# Decoupling the two spins with squares of Cholesky vectors: two C–O σ bonds of dimethoxymethane

Dimethoxymethane (C₃H₈O₂, SMILES COCOC, with its heavy atoms numbered from the left). Bond lengths in Å: C3–O4 1.38; O4–C5 1.42. We keep 4 electrons in 4 localized RHF/6-31G orbitals, and freeze the other 38. Filled in the mean field: 1 = σ(C3–O4), 2 = σ(O4–C5). Empty: 3 = σ*(O4–C5), 4 = σ*(C3–O4). The exchange integrals (pq|pq) listed below are rounded up, to keep the repulsion positive.

H = Σ h_pq E_pq + ½ Σ (pq|rs) (E_pq E_rs − δ_qr E_ps), where E_pq = a†_p↑ a_q↑ + a†_p↓ a_q↓. It is defined by these rounded integrals, in units of 5 millihartree, with h_pq = h_qp and (pq|rs) = (qp|rs) = (rs|pq). Any others are zero.
h11 = −575, h22 = −562, h33 = −315, h44 = −318, h12 = −60, h13 = −6, h14 = 72, h23 = −76, h24 = 8, h34 = 4
(11|11) = 163, (11|22) = 110, (11|33) = 95, (11|44) = 141, (22|22) = 160, (22|33) = 136, (22|44) = 97, (33|33) = 131, (33|44) = 85, (44|44) = 135
(12|12) = 7, (13|13) = 5, (14|14) = 37, (23|23) = 36, (24|24) = 5, (34|34) = 4
(11|12) = 8, (11|13) = −2, (11|14) = −19, (11|23) = 29, (11|24) = −6, (11|34) = 3, (22|12) = 8, (22|13) = 6, (22|14) = −29, (22|23) = 21, (22|24) = 1, (22|34) = 3, (33|12) = 3, (33|13) = 4, (33|14) = −24, (33|23) = 6, (33|24) = 2, (33|34) = 3, (44|12) = 4, (44|13) = −3, (44|14) = −6, (44|23) = 26, (44|24) = −5, (44|34) = 3
(12|13) = 4, (12|14) = −4, (12|23) = 4, (12|24) = −4, (12|34) = −3, (13|23) = −2, (13|24) = −3, (13|34) = −3, (14|23) = −14, (14|24) = −2, (14|34) = −3, (23|34) = 3, (24|34) = 3

Proved bounds are rounded outwards, and the gaps between them come from the printed numbers. Means, estimates and other approximate numbers below are rounded one at a time, so a list of them can miss its exact total in the last digit, and one that shows as zero may just be small. The bounds and gains that are used to compare choices come from unrounded coefficients, so a proof with rounded ones can differ from them. Choices that are combined are tuned again together, so their gains do not simply add.

The aim is to bound the lowest energy E of 4 electrons from below. Every level has a state with two electrons of each spin. One spin then has 6 states, against 36 for both together. So the plan is to pay for the repulsion between opposite spins with squares, and to solve what is left for each spin exactly.

## A trial state

H is small enough to diagonalize numerically, so we use the ground state and its energy to choose a short trial state, allowing up to seven configurations and 26 determinants in all. For an upper bound, mix these configurations, where |↑↓20⟩ means a†_1↑ a†_2↓ a†_3↑ a†_3↓ acting on the vacuum, and so on:
φ1 = |2200⟩
φ2 = |2020⟩
φ3 = |0202⟩
φ4 = |↑↑↓↓⟩ − 2|↑↓↑↓⟩ + |↑↓↓↑⟩ + |↓↑↑↓⟩ − 2|↓↑↓↑⟩ + |↓↓↑↑⟩
φ5 = |↑↓20⟩ − |↓↑20⟩
φ6 = |↑↓02⟩ − |↓↑02⟩
φ7 = |0022⟩
The determinant |2200⟩ has the energy −2·575 − 2·562 + 163 + 160 + 4·110 − 2·7 = −1525. By the Slater–Condon rules, the lower triangle of ⟨φi|H + 1525|φj⟩ is
φ1: 0
φ2: 36, 409
φ3: 37, 0, 438
φ4: −84, −66, −66, 5412
φ5: 4, −88, 0, −78, 854
φ6: 4, 0, −84, −78, 8, 876
φ7: 0, 37, 36, −84, −4, −4, 857
Take ψ = 200 φ1 − 18 φ2 − 17 φ3 + 3 φ4 − 2 φ5 − 2 φ6 + 2 φ7. Then ⟨ψ|H + 1525|ψ⟩ = −302154 and ⟨ψ|ψ⟩ = 40741, so E ≤ −1525 − 302154/40741 ≤ −1532.41.

## The repulsion between the spins

For one spin, let δn1 be the occupation of orbital 1 less its value in φ1, let T12 = a†_1 a_2 + a†_2 a_1, and so on, and let X_pq be δn_p for p = q and T_pq for p < q. Then
H = −543 + H↑ + H↓ + C, with C = Σ (pq|rs) X_pq↑ X_rs↓.
Here H↑ has all the terms that act only on up electrons, along with the mean field of the down electrons in φ1, and likewise H↓. Eliminate δn4, since the δn add up to zero, and factorize C by Cholesky's method, each time taking the largest remaining diagonal element among the T that excite φ1. With the vectors rounded, and their weights lowered to keep the rest positive,
C = 36.7 L1↑ L1↓ + 30.5 L2↑ L2↓ + 4.8 L3↑ L3↓ + 2.9 L4↑ L4↓ + C′
L1 = T14 − 0.35 δn1 − 0.62 δn2 − 0.49 δn3 − 0.11 T12 − 0.38 T23 − 0.05 T24 − 0.08 T34
L2 = T23 − 0.06 δn1 − 0.44 δn2 − 0.87 δn3 + 0.08 T12 − 0.07 T13 − 0.02 T24 + 0.06 T34
L3 = T24 − 0.34 δn1 + 0.94 δn2 + 1.14 δn3 − 0.85 T12 − 0.62 T13 − 0.03 T14 − 0.02 T23 + 0.59 T34
L4 = T13 − 0.05 δn1 + 3.61 δn2 + 2.84 δn3 + 0.55 T12 − 0.03 T14 + 0.03 T23 − 0.02 T24 − 0.37 T34
Exact elimination shows that the matrix of C′ is positive too, so C′ is a sum of more such terms.

## The plain squares

The square (L↑ + L↓)² shows that L↑ L↓ ≥ −½ L↑² − ½ L↓². Using this for every term cancels the repulsion within each spin too, and leaves each spin the one-electron operator
F = −532.5 − 135 δn1 − 126 δn2 + 59 δn3 + 67.5 δn4 − 34 T12 + 0.5 T13 − 8 T14 + 7 T23 + 0.5 T24 + 13 T34
Its lowest eigenvalue, rounded down and checked in exact arithmetic, gives Onsager's bound, E ≥ −543 − 2·533.1 = −1609.2, which is about 76.79 below the upper bound. In φ1, each T_ia from a filled to an empty orbital has ⟨T_ia²⟩ = 1, so these squares have the mean Σ (ia|ia) = 5 + 37 + 36 + 5 = 83.

## Squares that nearly vanish

Let A be the anti-Hermitian partner of L, with a†_i a_a − a†_a a_i in place of each such T_ia, and no other terms. Then L + A annihilates φ1. For any w > 0 and any y,
w |L↑ + y A↑ + L↓/4w|² = ½ L↑ L↓ + w |L↑ + y A↑|² + L↓²/16w,
where |B|² = B†B, and the same square with the spins exchanged pays for the other half. The plain square has w = ¼ and y = 0. With y near 1, a larger w lowers φ1 less, but lowers the state that L excites more. Suppose that L has the weight K, and that the state excited by its first T lies Δ above φ1 in F. If nothing else mattered, the best values would be w = √(Δ² + K²)/4K and y = Δ/√(Δ² + K²), and would raise the bound by K + Δ − √(Δ² + K²).

That estimate takes each vector alone, and ignores all other states and terms. The last column is what each really adds to those above it, with every w and y tuned (computed, not proved).

| vector | K | Δ | estimated w | estimated gain | computed gain |
| --- | --- | --- | --- | --- | --- |
| L1 | 36.7 | 202.5 | 1.4 | 33.40 | 35.52 |
| L2 | 30.5 | 185 | 1.5 | 28.00 | 26.11 |
| L3 | 4.8 | 193.5 | 10.1 | 4.74 | 6.52 |
| L4 | 2.9 | 194 | 16.7 | 2.88 | 3.42 |

Treat L1, L2, L3 and L4, and keep the plain squares for the rest. Each spin is then left with the matrix F − Σ K (w |L + y A|² + L²/16w − ½ L²). Rounding can spoil the best w and y, so for a proof we tune them three times, with different safety margins, and keep the best rounded set.
Tuning gives (w, y) = (0.9, 0.93) for L1, (w, y) = (0.98, 1) for L2, (w, y) = (2, 1.12) for L3 and (w, y) = (1.39, 1.1) for L4. With one spin's occupations written in a row, the diagonal elements of its matrix are then about
1100: −497.0, 1010: −468.4, 0110: −428.6, 1001: −439.3, 0101: −434.3, 0011: −457.8
Its lowest eigenvector has a weight of about 0.95 on the mean field, and its lowest eigenvalue is at least −497.32. So E ≥ −543 − 2·497.32 = −1537.64.

The lower bound is at most 5.23 below the upper bound. Evaluating each nonnegative part in ψ shows where that slack lies.

| part | slack |
| --- | --- |
| the squares for L1 | 0.82 |
| the squares for L2 | 0.85 |
| the squares for L3 | 0.68 |
| the squares for L4 | 0.47 |
| the plain squares for the rest of C | 1.01 |
| each spin's matrix, above its lowest eigenvalue | 1.39 |
| rounding of the total and of the rows above | 0.01 |

We also tried measuring each X in the squares from a new centre, found by a numerical search. A proof with the new centres raises the bound by only about 0.34, so keep the simpler one.

## Result

So −1537.64 ≤ E ≤ −1532.41 is proved for this Hamiltonian. The window is 5.23 wide (about 26 millihartree), against the 7.41 by which the upper bound lies below the mean-field determinant. Diagonalizing in floating point gives E ≈ −1532.63, which isn't part of the proof.

# The same method for two C–O σ bonds of dimethoxymethane with its O4–C5 bond stretched to 1.65 Å

Dimethoxymethane (C₃H₈O₂, SMILES COCOC, with its heavy atoms numbered from the left), with its O4–C5 bond stretched from 1.42 to 1.65 Å. Bond lengths in Å: C3–O4 1.38. We keep 4 electrons in 4 localized RHF/6-31G orbitals, and freeze the other 38. Filled in the mean field: 1 = σ(C3–O4), 2 = σ(O4–C5). Empty: 3 = σ*(O4–C5), 4 = σ*(C3–O4). The exchange integrals (pq|pq) listed below are rounded up, to keep the repulsion positive.

H = Σ h_pq E_pq + ½ Σ (pq|rs) (E_pq E_rs − δ_qr E_ps), where E_pq = a†_p↑ a_q↑ + a†_p↓ a_q↓. It is defined by these rounded integrals, in units of 5 millihartree, with h_pq = h_qp and (pq|rs) = (qp|rs) = (rs|pq). Any others are zero.
h11 = −563, h22 = −493, h33 = −312, h44 = −310, h12 = −53, h13 = −1, h14 = 67, h23 = −80, h24 = 9, h34 = 4
(11|11) = 163, (11|22) = 106, (11|33) = 88, (11|44) = 141, (22|22) = 141, (22|33) = 121, (22|44) = 94, (33|33) = 122, (33|44) = 80, (44|44) = 135
(12|12) = 7, (13|13) = 5, (14|14) = 37, (23|23) = 36, (24|24) = 5, (34|34) = 4
(11|12) = 8, (11|13) = −4, (11|14) = −18, (11|23) = 32, (11|24) = −6, (11|34) = 3, (22|12) = 8, (22|13) = 5, (22|14) = −27, (22|23) = 21, (22|24) = −1, (22|34) = 2, (33|12) = 3, (33|13) = 4, (33|14) = −21, (33|23) = 2, (33|24) = 1, (33|34) = 2, (44|12) = 4, (44|13) = −4, (44|14) = −6, (44|23) = 27, (44|24) = −4, (44|34) = 3
(12|13) = 4, (12|14) = −3, (12|23) = 4, (12|24) = −4, (12|34) = −3, (13|23) = −3, (13|24) = −3, (13|34) = −3, (14|23) = −14, (14|24) = −1, (14|34) = −3, (23|24) = −1, (23|34) = 2, (24|34) = 3

The aim is to bound the lowest energy E of 4 electrons from below. Every level has a state with two electrons of each spin. One spin then has 6 states, against 36 for both together.

## A trial state

H is small enough to diagonalize numerically, so we use the ground state and its energy to choose a short trial state, allowing up to seven configurations and 26 determinants in all. For an upper bound, mix these configurations, where |↑↓20⟩ means a†_1↑ a†_2↓ a†_3↑ a†_3↓ acting on the vacuum, and so on:
φ1 = |2200⟩
φ2 = |2020⟩
φ3 = |0202⟩
φ4 = |↑↑↓↓⟩ − 2|↑↓↑↓⟩ + |↑↓↓↑⟩ + |↓↑↑↓⟩ − 2|↓↑↓↑⟩ + |↓↓↑↑⟩
φ5 = |↑↓20⟩ − |↓↑20⟩
φ6 = |2↑↓0⟩ − |2↓↑0⟩
φ7 = |0022⟩
The determinant |2200⟩ has the energy −2·563 − 2·493 + 163 + 141 + 4·106 − 2·7 = −1398. By the Slater–Condon rules, the lower triangle of ⟨φi|H + 1398|φj⟩ is
φ1: 0
φ2: 36, 275
φ3: 37, 0, 434
φ4: −84, −66, −66, 4584
φ5: 6, −72, 0, −72, 660
φ6: 2, −36, 0, 30, 8, 326
φ7: 0, 37, 36, −84, −2, 0, 723
Take ψ = 200 φ1 − 27 φ2 − 16 φ3 + 3 φ4 − 4 φ5 − 4 φ6 + 2 φ7. Then ⟨ψ|H + 1398|ψ⟩ = −380009 and ⟨ψ|ψ⟩ = 41161, so E ≤ −1398 − 380009/41161 ≤ −1407.23.

## The repulsion between the spins

For one spin, let δn1 be the occupation of orbital 1 less its value in φ1, let T12 = a†_1 a_2 + a†_2 a_1, and so on, and let X_pq be δn_p for p = q and T_pq for p < q. Then
H = −516 + H↑ + H↓ + C, with C = Σ (pq|rs) X_pq↑ X_rs↓.
Eliminate δn4, since the δn add up to zero, and factorize C by Cholesky's method, each time taking the largest remaining diagonal element among the T that excite φ1. With the vectors rounded, and their weights lowered to keep the rest positive,
C = 36.8 L1↑ L1↓ + 30.5 L2↑ L2↓ + 4.8 L3↑ L3↓ + 2.7 L4↑ L4↓ + C′
L1 = T14 − 0.32 δn1 − 0.57 δn2 − 0.41 δn3 − 0.08 T12 − 0.38 T23 − 0.03 T24 − 0.08 T34
L2 = T23 + 0.02 δn1 − 0.46 δn2 − δn3 + 0.09 T12 − 0.1 T13 − 0.05 T24 + 0.03 T34
L3 = T24 − 0.47 δn1 + 0.34 δn2 + 0.62 δn3 − 0.81 T12 − 0.64 T13 + 0.02 T14 + 0.02 T23 + 0.6 T34
L4 = T13 − 0.51 δn1 + 3.17 δn2 + 2.51 δn3 + 0.65 T12 + 0.02 T14 + 0.04 T23 − 0.03 T24 − 0.39 T34
Exact elimination shows that the matrix of C′ is positive too, so C′ is a sum of more such terms.

## The plain squares

The square (L↑ + L↓)² shows that L↑ L↓ ≥ −½ L↑² − ½ L↓². Using this for every term cancels the repulsion within each spin too, and leaves each spin the one-electron operator
F = −482.5 − 131 δn1 − 93.5 δn2 + 22.5 δn3 + 69.5 δn4 − 27 T12 + 0.5 T13 − 7.5 T14 + 11 T23 − 2 T24 + 12 T34
Its lowest eigenvalue, rounded down and checked in exact arithmetic, gives Onsager's bound, E ≥ −516 − 2·483.87 = −1483.74, which is about 76.51 below the upper bound. In φ1, each T_ia from a filled to an empty orbital has ⟨T_ia²⟩ = 1, so these squares have the mean Σ (ia|ia) = 5 + 37 + 36 + 5 = 83.

## Squares that nearly vanish

The last column is what each really adds to those above it, with every w and y tuned (computed, not proved).

| vector | K | Δ | estimated w | estimated gain | computed gain |
| --- | --- | --- | --- | --- | --- |
| L1 | 36.8 | 200.5 | 1.4 | 33.45 | 34.52 |
| L2 | 30.5 | 116 | 1.0 | 26.56 | 23.39 |
| L3 | 4.8 | 163 | 8.5 | 4.73 | 5.42 |
| L4 | 2.7 | 153.5 | 14.2 | 2.68 | 3.85 |

Treat L1, L2, L3 and L4, and keep the plain squares for the rest.
Tuning gives (w, y) = (0.77, 0.92) for L1, (w, y) = (0.53, 0.99) for L2, (w, y) = (1.41, 1.07) for L3 and (w, y) = (1.49, 1.25) for L4. With one spin's occupations written in a row, the diagonal elements of its matrix are then about
1100: −449.2, 1010: −426.2, 0110: −399.6, 1001: −384.7, 0101: −366.7, 0011: −385.0
Its lowest eigenvector has a weight of about 0.96 on the mean field, and its lowest eigenvalue is at least −450.28. So E ≥ −516 − 2·450.28 = −1416.56.

The lower bound is at most 9.33 below the upper bound.

| part | slack |
| --- | --- |
| the squares for L1 | 1.62 |
| the squares for L2 | 2.01 |
| the squares for L3 | 0.69 |
| the squares for L4 | 0.97 |
| the plain squares for the rest of C | 1.02 |
| each spin's matrix, above its lowest eigenvalue | 3.01 |
| rounding of the total and of the rows above | 0.01 |

## Recentring

Each spin can now move away from the mean field without paying for the repulsion between the two spins' displacements. To make it pay, measure each X from a new centre x. Then
C = Σ (pq|rs) [(X↑ − x)_pq (X↓ − x)_rs + x_pq (X↑ + X↓ − x)_rs].
Treat the first term as before, with the same A, and give each spin its own linear term and half of the constant. The best centres are the means of the X in the lowest state, or mixture of states, that results.

In the present eigenvector, the largest means are about 0.12 for T14, −0.34 for T23 and 0.07 for T24. A numerical search leads to the centres −0.01 for δn1, −0.04 for δn2, 0.04 for δn3, 0.01 for δn4, 0.03 for T12, −0.01 for T13, 0.01 for T14, −0.02 for T23, 0.02 for T24 and 0.01 for T34.
Tuning gives (w, y) = (0.89, 0.9) for L1, (w, y) = (0.61, 0.92) for L2, (w, y) = (1.76, 1.09) for L3 and (w, y) = (0.68, 0.95) for L4. With one spin's occupations written in a row, the diagonal elements of its matrix are then about
1100: −448.6, 1010: −429.6, 0110: −372.1, 1001: −373.6, 0101: −379.3, 0011: −400.6
Its lowest eigenvector has a weight of about 0.99 on the mean field, and its lowest eigenvalue is at least −448.72. So E ≥ −516 − 2·448.72 = −1413.44.

The lower bound is at most 6.21 below the upper bound.

| part | slack |
| --- | --- |
| the squares for L1 | 1.37 |
| the squares for L2 | 1.39 |
| the squares for L3 | 0.69 |
| the squares for L4 | 0.66 |
| the plain squares for the rest of C | 1.02 |
| each spin's matrix, above its lowest eigenvalue | 1.09 |
| rounding of the total and of the rows above | −0.01 |

## Result

So −1413.44 ≤ E ≤ −1407.23 is proved for this Hamiltonian. The window is 6.21 wide (about 31 millihartree), against the 9.23 by which the upper bound lies below the mean-field determinant. Diagonalizing in floating point gives E ≈ −1407.49, which isn't part of the proof.

# The same method for two C–O σ bonds of dimethoxymethane with its O4–C5 bond stretched to 2.40 Å

Dimethoxymethane (C₃H₈O₂, SMILES COCOC, with its heavy atoms numbered from the left), with its O4–C5 bond stretched from 1.42 to 2.40 Å. Bond lengths in Å: C3–O4 1.38. We keep 4 electrons in 4 localized RHF/6-31G orbitals, and freeze the other 38. Filled in the mean field: 1 = σ(C3–O4), 2 = σ(O4–C5). Empty: 3 = σ*(O4–C5), 4 = σ*(C3–O4). The exchange integrals (pq|pq) listed below are rounded up, to keep the repulsion positive.

H = Σ h_pq E_pq + ½ Σ (pq|rs) (E_pq E_rs − δ_qr E_ps), where E_pq = a†_p↑ a_q↑ + a†_p↓ a_q↓. It is defined by these rounded integrals, in units of 5 millihartree, with h_pq = h_qp and (pq|rs) = (qp|rs) = (rs|pq). Any others are zero.
h11 = −541, h22 = −391, h33 = −268, h44 = −297, h12 = −38, h13 = 10, h14 = 61, h23 = −90, h24 = 10, h34 = 2
(11|11) = 161, (11|22) = 100, (11|33) = 70, (11|44) = 140, (22|22) = 111, (22|33) = 89, (22|44) = 90, (33|33) = 102, (33|44) = 65, (44|44) = 134
(12|12) = 8, (13|13) = 5, (14|14) = 37, (23|23) = 33, (24|24) = 4, (34|34) = 3
(11|12) = 8, (11|13) = −7, (11|14) = −17, (11|23) = 35, (11|24) = −5, (11|34) = 3, (22|12) = 7, (22|14) = −24, (22|23) = 24, (22|24) = −3, (22|34) = 1, (33|12) = 1, (33|13) = 3, (33|14) = −15, (33|23) = −6, (33|34) = 1, (44|12) = 6, (44|13) = −6, (44|14) = −7, (44|23) = 31, (44|24) = −4, (44|34) = 2
(12|13) = 4, (12|14) = −2, (12|23) = 4, (12|24) = −4, (12|34) = −3, (13|14) = 2, (13|23) = −5, (13|24) = −2, (13|34) = −2, (14|23) = −14, (14|24) = 2, (14|34) = −3, (23|24) = −2, (23|34) = 1, (24|34) = 2

The aim is to bound the lowest energy E of 4 electrons from below. Every level has a state with two electrons of each spin. One spin then has 6 states, against 36 for both together.

## A trial state

H is small enough to diagonalize numerically, so we use the ground state and its energy to choose a short trial state, allowing up to seven configurations and 26 determinants in all. For an upper bound, mix these configurations, where |2↑↓0⟩ means a†_1↑ a†_1↓ a†_2↑ a†_3↓ acting on the vacuum, and so on:
φ1 = |2200⟩
φ2 = |2020⟩
φ3 = |0202⟩
φ4 = |2↑↓0⟩ − |2↓↑0⟩
φ5 = |↑↑↓↓⟩ − 2|↑↓↑↓⟩ + |↑↓↓↑⟩ + |↓↑↑↓⟩ − 2|↓↑↓↑⟩ + |↓↓↑↑⟩
φ6 = |↑↓20⟩ − |↓↑20⟩
φ7 = |0022⟩
The determinant |2200⟩ has the energy −2·541 − 2·391 + 161 + 111 + 4·100 − 2·8 = −1208. By the Slater–Condon rules, the lower triangle of ⟨φi|H + 1208|φj⟩ is
φ1: 0
φ2: 33, 123
φ3: 37, 0, 429
φ4: 0, −60, 0, 154
φ5: −84, −66, −66, 54, 3558
φ6: 10, −46, 0, 4, −54, 460
φ7: 0, 37, 33, 0, −84, 4, 568
Take ψ = 200 φ1 − 60 φ2 − 17 φ3 − 20 φ4 + 3 φ5 − 9 φ6 + 5 φ7. Then ⟨ψ|H + 1208|ψ⟩ = −664539 and ⟨ψ|ψ⟩ = 44984, so E ≤ −1208 − 664539/44984 ≤ −1222.77.

## The repulsion between the spins

For one spin, let δn1 be the occupation of orbital 1 less its value in φ1, let T12 = a†_1 a_2 + a†_2 a_1, and so on, and let X_pq be δn_p for p = q and T_pq for p < q. Then
H = −472 + H↑ + H↓ + C, with C = Σ (pq|rs) X_pq↑ X_rs↓.
Eliminate δn4, since the δn add up to zero, and factorize C by Cholesky's method, each time taking the largest remaining diagonal element among the T that excite φ1. With the vectors rounded, and their weights lowered to keep the rest positive,
C = 36.6 L1↑ L1↓ + 27.3 L2↑ L2↓ + 4.1 L3↑ L3↓ + 2.5 L4↑ L4↓ + C′
L1 = T14 − 0.27 δn1 − 0.46 δn2 − 0.22 δn3 − 0.05 T12 + 0.05 T13 − 0.38 T23 + 0.05 T24 − 0.08 T34
L2 = T23 + 0.01 δn1 − 0.48 δn2 − 1.45 δn3 + 0.12 T12 − 0.16 T13 − 0.05 T24
L3 = T13 − 0.11 δn1 + 1.13 δn2 + 0.73 δn3 + 1.1 T12 + 0.04 T14 + 0.02 T23 − 0.55 T24 − 0.44 T34
L4 = T24 − 0.28 δn1 + 1.44 δn2 + 1.57 δn3 − 0.49 T12 − 0.02 T13 + 0.1 T14 + 0.04 T23 + 0.44 T34
Exact elimination shows that the matrix of C′ is positive too, so C′ is a sum of more such terms.

## The plain squares

The square (L↑ + L↓)² shows that L↑ L↓ ≥ −½ L↑² − ½ L↓². Using this for every term cancels the repulsion within each spin too, and leaves each spin the one-electron operator
F = −407.5 − 124.5 δn1 − 47 δn2 − 21.5 δn3 + 74 δn4 − 14 T12 − 2.5 T13 − 6 T14 + 16 T23 − 2 T24 + 8.5 T34
Its lowest eigenvalue, rounded down and checked in exact arithmetic, gives Onsager's bound, E ≥ −472 − 2·416.23 = −1304.46, which is about 81.69 below the upper bound. In φ1, each T_ia from a filled to an empty orbital has ⟨T_ia²⟩ = 1, so these squares have the mean Σ (ia|ia) = 5 + 37 + 33 + 4 = 79.

## Squares that nearly vanish

The last column is what each really adds to those above it, with every w and y tuned (computed, not proved).

| vector | K | Δ | estimated w | estimated gain | computed gain |
| --- | --- | --- | --- | --- | --- |
| L1 | 36.6 | 198.5 | 1.4 | 33.25 | 26.39 |
| L2 | 27.3 | 25.5 | 0.3 | 15.44 | 5.52 |
| L3 | 4.1 | 103 | 6.3 | 4.02 | 5.80 |
| L4 | 2.5 | 121 | 12.1 | 2.47 | 0.29 |

Treat L1, L2 and L3, and keep the plain squares for the rest.
Tuning gives (w, y) = (0.43, 0.87) for L1, (w, y) = (0.26, 0.42) for L2 and (w, y) = (0.55, 1.72) for L3. With one spin's occupations written in a row, the diagonal elements of its matrix are then about
1100: −387.5, 1010: −383.8, 0110: −321.2, 1001: −293.0, 0101: −245.7, 0011: −259.7
Its lowest eigenvector has a weight of about 0.48 on the mean field, and its lowest eigenvalue is at least −397.38. So E ≥ −472 − 2·397.38 = −1266.76.

The lower bound is at most 43.99 below the upper bound.

| part | slack |
| --- | --- |
| the squares for L1 | 5.93 |
| the squares for L2 | 9.90 |
| the squares for L3 | 4.13 |
| the plain squares for the rest of C | 4.49 |
| each spin's matrix, above its lowest eigenvalue | 19.54 |

## Recentring

Each spin can now move away from the mean field without paying for the repulsion between the two spins' displacements. To make it pay, measure each X from a new centre x.

In the present eigenvector, the largest means are about −0.50 for δn2, 0.52 for δn3 and −0.98 for T23. With every vector treated, and the centres tuned to suit, going back to the plain square would lose about 1.73 for L4 (computed, not proved). So treat L4 too. For that choice, a numerical search leads to the centres −0.01 for δn1, −0.22 for δn2, 0.22 for δn3, 0.01 for δn4, 0.08 for T12, −0.01 for T13, −0.01 for T14, 0.04 for T23, 0.01 for T24 and −0.03 for T34.
Tuning gives (w, y) = (0.56, 0.87) for L1, (w, y) = (0.29, 0.54) for L2, (w, y) = (0.5, 1.11) for L3 and (w, y) = (0.8, 0.96) for L4. With one spin's occupations written in a row, the diagonal elements of its matrix are then about
1100: −383.3, 1010: −378.2, 0110: −302.3, 1001: −301.1, 0101: −259.4, 0011: −266.6
Its lowest eigenvector has a weight of about 0.02 on the mean field, and its lowest eigenvalue is at least −383.88. So E ≥ −472 − 2·383.88 = −1239.76.

The lower bound is at most 16.99 below the upper bound.

| part | slack |
| --- | --- |
| the squares for L1 | 4.02 |
| the squares for L2 | 5.44 |
| the squares for L3 | 1.99 |
| the squares for L4 | 0.44 |
| the plain squares for the rest of C | 2.40 |
| each spin's matrix, above its lowest eigenvalue | 2.69 |
| rounding of the total and of the rows above | 0.01 |

## Result

So −1239.76 ≤ E ≤ −1222.77 is proved for this Hamiltonian. The window is 16.99 wide (about 85 millihartree), against the 14.77 by which the upper bound lies below the mean-field determinant. Diagonalizing in floating point gives E ≈ −1223.31, which isn't part of the proof.